Pairing of 5 active electrons in shells of a cubic grain: quasi-spin bounds

Above two frozen levels, the model keeps four levels at ε = 0, 2, 3, 5 (in model units), with room for 3, 3, 1, 6 time-reversed pairs. Of the 5 electrons, one in level 1 stays unpaired (seniority 1), and its fixed energy 0 is left out. With p_j pairs in level j, and S₊ = Σ S_j₊ creating a pair in any state,
H = 4 p₂ + 6 p₃ + 10 p₄ − G S₊S₋, G = 1.
Bound the lowest energy E in this sector.

Bounds are rounded outwards (lower ones down, upper ones up), and the terms that go into them to the safe side. Gaps come from the printed numbers, unless stated otherwise.

Blocking leaves Ω = 2, 3, 1, 6 places for 2 pairs. The levels are quasi-spins 1, 3/2, 1/2, 3, with S_j₊S_j₋ = p_j(Ω_j − p_j + 1). The Fermi sea p = (2, 0, 0, 0) gives E ≤ 0 − 1·(2·1) = −2. The total quasi-spin is ≤ 6, so its Casimir gives S₊S₋ ≤ 2·11 = 22 and E ≥ 0 − 1·22 = −22. The state φ that attains 22 fills each level to 1/6, and has energy (1/6)·78 − 22 ≤ −9.00.

Schur complement. The state φ draws 2 of 12 places without replacement, so its energy variance is (2·10/11)·[684/12 − (78/12)²] ≤ 26.819. Orthogonal to φ the quasi-spin is ≤ 5, so S₊S₋ ≤ 1·10 and H ≥ 0 − 1·10 = −10. The lower root of (−9 − E)(−10 − E) = 26.819 gives E ≥ −14.71.

Cooper pairs as bosons. Since p_j ≥ S_j₊S_j₋/Ω_j, Cauchy–Schwarz shows that each pair has at least the energy z, for any z < 0 with G Σ Ω_j/(2ε_j − z) ≤ 1. At z = −6.875 that sum is 1·(2/6.875 + 3/10.875 + 1/12.875 + 6/16.875) < 1, so E ≥ 2·(−6.875) ≥ −13.75.

Two-level pieces. Write H as a sum of three pieces, each with one step of the spectrum and a share of G, so that E is at least the sum of their minima. With q pairs above level k, a piece is tridiagonal in q, for two quasi-spins that Perron–Frobenius makes maximal.
k | piece | quasi-spins | q | lowest ≥
1 | 4 q − 0.44 S₊S₋ | 1, 5 | 0 to 2 | −4.129
2 | 2 q − 0.2 S₊S₋ | 5/2, 7/2 | 0 to 2 | −2.805
3 | 4 q − 0.36 S₊S₋ | 3, 3 | 0 to 2 | −5.410
Piece 1 has diagonal (−0.88, −1.28, 0.08) and off-diagonal −0.44·(√20, 6). Shifted by 4.129, its pivots are 3.25, 1.66, 0.0035 > 0.
Piece 2 has diagonal (−1.6, −0.4, 1.6) and off-diagonal −0.2·(√56, √60). Shifted by 2.805, its pivots are 1.21, 0.546, 0.010 > 0.
Piece 3 has diagonal (−3.6, −0.32, 4.4) and off-diagonal −0.36·(√60, √60). Shifted by 5.410, its pivots are 1.81, 0.794, 0.015 > 0.
Summing all three, E ≥ −12.35.

Barta. No off-diagonal element of H is positive, so E is at least the least local energy Hψ/ψ of any ψ > 0. With the amplitude Π x_j^p_j on each placement of the 2 pairs, Hψ/ψ = Σ 2ε_j p_j − G[2 + (Σ p_j/x_j)(Σ (Ω_j − p_j) x_j)]. For x = 1, 0.632, 0.533, 0.407, the five lowest of the 9 fillings p and the highest are
(0, 0, 0, 2): 20 − 1·(2 + 4.9141·6.057) ≥ −11.765
(0, 2, 0, 0): 8 − 1·(2 + 3.1646·5.607) ≥ −11.744
(2, 0, 0, 0): 0 − 1·(2 + 2·4.871) ≥ −11.742
(0, 1, 1, 0): 10 − 1·(2 + 3.45846·5.706) ≥ −11.734
(0, 0, 1, 1): 16 − 1·(2 + 4.3332·5.931) ≥ −11.701
(1, 0, 0, 1): 10 − 1·(2 + 3.4571·5.464) ≥ −10.890
So E ≥ −11.765.

The projected BCS state (S₁₊ + 0.65 S₂₊ + 0.54 S₃₊ + 0.41 S₄₊)²|blocked⟩/2! has a squared norm of about 9.04, the t² coefficient of (1 + t)² (1 + 0.4225 t)³ (1 + 0.2916 t) (1 + 0.1681 t)⁶. It has ⟨p⟩ ≈ 0.790, 0.581, 0.138, 0.491 and, from unrounded values, Σ 2ε_j⟨p_j⟩ ≤ 8.06384 and ⟨S₊S₋⟩ ≥ 19.50147, so E ≤ 8.06384 − 1·19.50147 ≤ −11.4376. Barta's least and greatest local energies Hψ/ψ for a converged ψ > 0 (9 components, 20 ms) give −11.4418 ≤ E ≤ −11.4417, with ⟨p⟩ ≈ 0.796, 0.579, 0.140, 0.485. That upper bound is a gain of 9.4417 on the sea, of which this projected state misses 0.043%.

The column G = 1 gives the gap from each lower bound above to −11.4417, as a share of that gain. The other two use their own gains, and retuned, unrounded bounds.
method | G = 0.25 | G = 1 | G = 4 | time
Casimir | 1575% | 112% | 18% | <1 ms
Schur | 1306% | 35% | 0.26% | 1 ms
bosons | 42% | 24% | 11% | 80 ms
two-level pieces | 133% | 9.6% | 0.32% | 30 ms
Barta | 68% | 3.4% | 0.091% | 20 ms